An electron and a repulsive charge in a disc with a magnetic field: Temple and Lehmann bounds

In effective atomic units, H = ½(−i∇ + A)² + 1/r acts in the 2D continuum region r < 8, with ψ = 0 at r = 8. The vector potential A_φ = 0.025r describes a uniform field B = 0.05. States go as e^(imφ). Enclose E, the lowest level with m = −1. Levels are counted within that sector.

Bounds, including intermediate ones, are rounded outwards (lower ones down, upper ones up). Gaps and percentages come from the printed numbers.

If E < ρ ≤ E₂, the second level, then (H − E)(H − ρ) ≥ 0. That gives Temple's E ≥ ⟨H⟩ − variance/(ρ − ⟨H⟩) whenever ⟨H⟩ < ρ. Here ½(m/r + A_φ)² = 0.5/r² − 0.025 + 0.0003125r². Since 1/r − 0.025 + 0.0003125r² ≥ 0.12, and the second level without it is at least 0.3845, E₂ ≥ 0.5045. Rounding down, take ρ = 0.5.

Put r = 8x and write the radial function as r f(x). On 0 < x < 1,
  Hf = [−25x f″ − 75f′ + (400 − 80x + 64x³)f]/(3200x).
The measure is x³ dx, and f needs f(1) = 0. The first three basis functions are
  f₁ = 1 − x,  Hf₁ = (19/128)/x − 3/20 + (1/40)x + (1/50)x² − (1/50)x³
  f₂ = x − x²,  Hf₂ = −(3/128)/x + 3/16 − (3/20)x + (1/40)x² + (1/50)x³ − (1/50)x⁴
  f₃ = x² − x³,  Hf₃ = −1/16 + (31/128)x − (3/20)x² + (1/40)x³ + (1/50)x⁴ − (1/50)x⁵
i, j | ⟨fᵢ, fⱼ⟩ | ⟨fᵢ, Hfⱼ⟩ | ⟨Hfᵢ, Hfⱼ⟩
1, 1 | 1/60 | 313/53760 | 2148949/921600000
1, 2 | 1/105 | 2497/806400 | 8172191/7884800000
2, 2 | 1/168 | 1157/576000 | ≈7.66658113e-4
1, 3 | 1/168 | 541/288000 | ≈6.29910299e-4
2, 3 | 1/252 | 30871/22176000 | ≈6.11806691e-4
3, 3 | 1/360 | 94153/88704000 | ≈5.78431481e-4

Alone, f₁ has ⟨H⟩ = 313/896 ≈ 0.3493 and variance 0.01787. Subtracting 0.01787/0.1507 ≈ 0.1186 gives E ≥ 0.230.
The 2×2 secular equation 172800ε² − 186006ε + 42811 = 0 has roots 0.33347 and 0.74297 (rounded up), so E ≤ 0.33347. Lehmann's vector, which maximizes the Temple bound, is near
  f = f₁ + 2f₂ = 1 + x − 2x²,
  Hf = (13/128)/x + 9/40 − (11/40)x + (7/100)x² + (1/50)x³ − (1/25)x⁴,
with ⟨H⟩ = 105811/316800 ≈ 0.33400 and variance 0.009916. Subtracting 0.009916/0.166 ≈ 0.05973 gives E ≥ 0.2742.
The 3×3 secular equation ε³ − 2.39994ε² + 1.65298ε − 0.319497 ≈ 0 has roots 0.32857, 0.71907 and 1.3524 (rounded up), so E ≤ 0.32857. Lehmann's vector is near
  f = 3f₂ − 2f₃ = 3x − 5x² + 2x³,
  Hf = −(9/128)/x + 11/16 − (299/320)x + (3/8)x² + (1/100)x³ − (1/10)x⁴ + (1/25)x⁵,
with ⟨H⟩ = 249203/756800 ≈ 0.329285 and variance 0.0012774. Subtracting 0.0012774/0.17072 ≈ 0.007482 gives E ≥ 0.32180.

More polynomials close the gap, which is given relative to Δ = E₂ − E ≈ 0.342:
functions | Ritz upper | Temple with Ritz's vector | Lehmann lower | gap/Δ | seconds
1 | 0.35 | 0.23 | 0.23 | 0.35 | 0.001
2 | 0.334 | 0.272 | 0.274 | 0.18 | 0.003
3 | 0.3286 | 0.3164 | 0.3226 | 0.018 | 0.003
4 | 0.32778 | 0.32668 | 0.32729 | 0.0014 | 0.004
6 | 0.3277464 | 0.3277426 | 0.3277449 | 4.4e-6 | 0.007
8 | 0.3277463380 | 0.3277463339 | 0.3277463366 | 4.1e-9 | 0.01

The lower bound that each floor gives, with three functions (the last is min Hψ/ψ for a polynomial with one node):
floor | ρ | Lehmann
potential's minimum | 0.5045 | 0.32287
local energy | 0.669 | 0.32694
At ρ = 0.5, raising the lower bound from 0.3226 to 0.3277463366 closes 86% of the 3-function gap.

The sector's lowest level of H + g/r is concave in g, with slope ⟨1/r⟩. Local-energy bounds put it above 0.34891 at g = 0.1, above 0.30632 at g = −0.1 and below 0.32775 at g = 0. The two chords give 0.2116 ≤ ⟨1/r⟩ ≤ 0.2143.